Stability against breakup of d d K⁻ K⁻

Four point charges move in continuous three-dimensional space, with H = Σ pᵢ²/2mᵢ + Σᵢ<ⱼ qᵢqⱼ/rᵢⱼ and ħ = 1. Particles 1 to 4 are d, d, K⁻, K⁻, with charges +1, +1, −1, −1 and masses 17.75, 17.75, 4.672, 4.672 in muon masses, so that energies are in muonic hartree. Only Coulomb forces act, and nothing decays. E is the bottom of the spectrum, at zero total momentum, with identical particles symmetric in space. Labels such as 13 name groups of particles. Is there a bound state, and by how much?

All bounds are rounded outwards (lower ones down, upper ones up), with T and the required −V rounded up. Percentages come from the printed numbers and, except the first trial function's, are rounded down.

By the HVZ theorem the continuum starts at the lowest breakup into two fragments. A trial energy proves binding only against lower bounds on those. A fragment with no attraction counts as 0, and a pair with attraction −g/r and ν = 1/mᵢ + 1/mⱼ has −g²/(2ν). Triples are bounded below by a verified local energy (Barta) or by their pairs. Upper bounds come from Gaussians or from their own breakups. Rounded outwards:
13 (d K⁻), 14, 23, 24: g = 1, ν = 1/17.75 + 1/4.672, energy [−1.8493, −1.8492]
123 (d d K⁻), 124: [−1.9935, −1.9856], at least 7.3% below its pair 13
134 (d K⁻ K⁻), 234: [−1.9461, −1.9352], at least 4.6% below its pair 13

The breakups, up to symmetry, are:
fragments | their charges | energy
13 + 24 | 0, 0 | [−3.6986, −3.6984]
123 + 4 | +1, −1 | [−1.9935, −1.9856]
134 + 2 | −1, +1 | [−1.9461, −1.9352]
12 + 34 | +2, −2 | 0
The lowest is 13 + 24.

A first trial function is exp(−Σ aᵢⱼrᵢⱼ²), with a₁₃ = a₁₄ = a₂₃ = a₂₄ = 1.7 and the rest zero. Its kinetic energy is (3/2)Σaν ≈ (3/2)(4 × 1.7 × 0.2704) ≈ 2.76. Each ⟨1/r⟩ is √(8/(πΩ)), where Ω is the pair's resistance in a network of conductances aᵢⱼ: Ω₁₂ = 0.5882, Ω₁₃ = Ω₁₄ = Ω₂₃ = Ω₂₄ = 0.4412, Ω₃₄ = 0.5882. The potential energy is 2.081 − 4 × 2.402 + 2.081 ≈ −5.45. The total, about −2.69, is 27% short of −3.6986.

Sums of such Gaussians, symmetrized and with every aᵢⱼ locally optimized as a random search adds terms, under a growing cap on their widths, give in ball arithmetic the upper bounds U. Margins are relative, and rounded down.
Gaussians | U | margin below −3.6986 | seconds
1 | −3.42 | −7.54% | 0.03
3 | −3.74 | 1.11% | 0.09
8 | −3.85 | 4.09% | 0.3
20 | −3.8797 | 4.89% | 1.2
60 | −3.8834 | 4.99% | 3.2
200 | −3.8836 | 5.00% | 19

U first passes −3.6986 with three Gaussians. The system is bound, by at least 0.185. A separate comparison with the clamped-nuclei curve of H₂ gives E ≥ −4.217, so the binding energy is at most 0.519.

In the last trial state (⟨1/r⟩ is rounded so as to raise the energy, and ⟨r⟩ is uncertified):
pairs | qᵢqⱼ | ⟨1/r⟩ | ⟨r⟩ | ⟨r⟩ of the pair alone
12 | +1 | 1.8598 | 0.667 | –
13, 14, 23, 24 | −1 | 2.8392 | 0.552 | 0.406
34 | +1 | 1.7298 | 0.756 | –
Its potential energy is thus V ≤ −7.7672, and its kinetic energy is found to be T ≤ 7.9987/m₁ + 7.9987/m₂ + 6.9669/m₃ + 6.9669/m₄. For other masses the same state, best dilated, gives E ≤ −V²/(4T). That proves binding if it's below each breakup whose fragments don't have opposite charges, since a 1/r tail binds any that do. For example:
change | T | E ≤ | those breakups ≥ | verdict
m₁ × 0.8 | 3.9964 | −3.773 | −3.607 (13 + 24) | bound
m₁ × 1.25 | 3.7936 | −3.975 | −3.779 (13 + 24) | bound
m₃ × 0.8 | 4.2565 | −3.543 | −3.393 (13 + 24) | bound
m₃ × 1.25 | 3.5855 | −4.206 | −4.047 (13 + 24) | bound
m₁ and m₂ × 0.8 | 4.1090 | −3.670 | −3.516 (13 + 24) | bound
m₁ and m₂ × 1.25 | 3.7035 | −4.072 | −3.860 (13 + 24) | bound
m₃ and m₄ × 0.8 | 4.6293 | −3.258 | −3.088 (13 + 24) | bound
m₃ and m₄ × 1.25 | 3.2872 | −4.588 | −4.395 (13 + 24) | bound
At the original masses it's enough that −V ≥ 7.5801 > √(4 × 3.8837 × 3.6986). The repulsions add up to at most 3.590 and can only raise thresholds, so they could all be 5.2% stronger.

Suppose that only one level of the trial state's symmetry lay below ρ = −3.6986, which isn't proved. With the state's variance of 0.133 and ρ − U ≥ 0.185, Temple's inequality would give E ≥ −3.8836541 − 0.133/0.185 ≥ −4.603, no better than −4.217. A further calculation, which weights the residual by the inverse kinetic energy (Lehmann and Goerisch), would give −3.883834. Without the hypothesis, this shows only that some level lies between that value and ρ.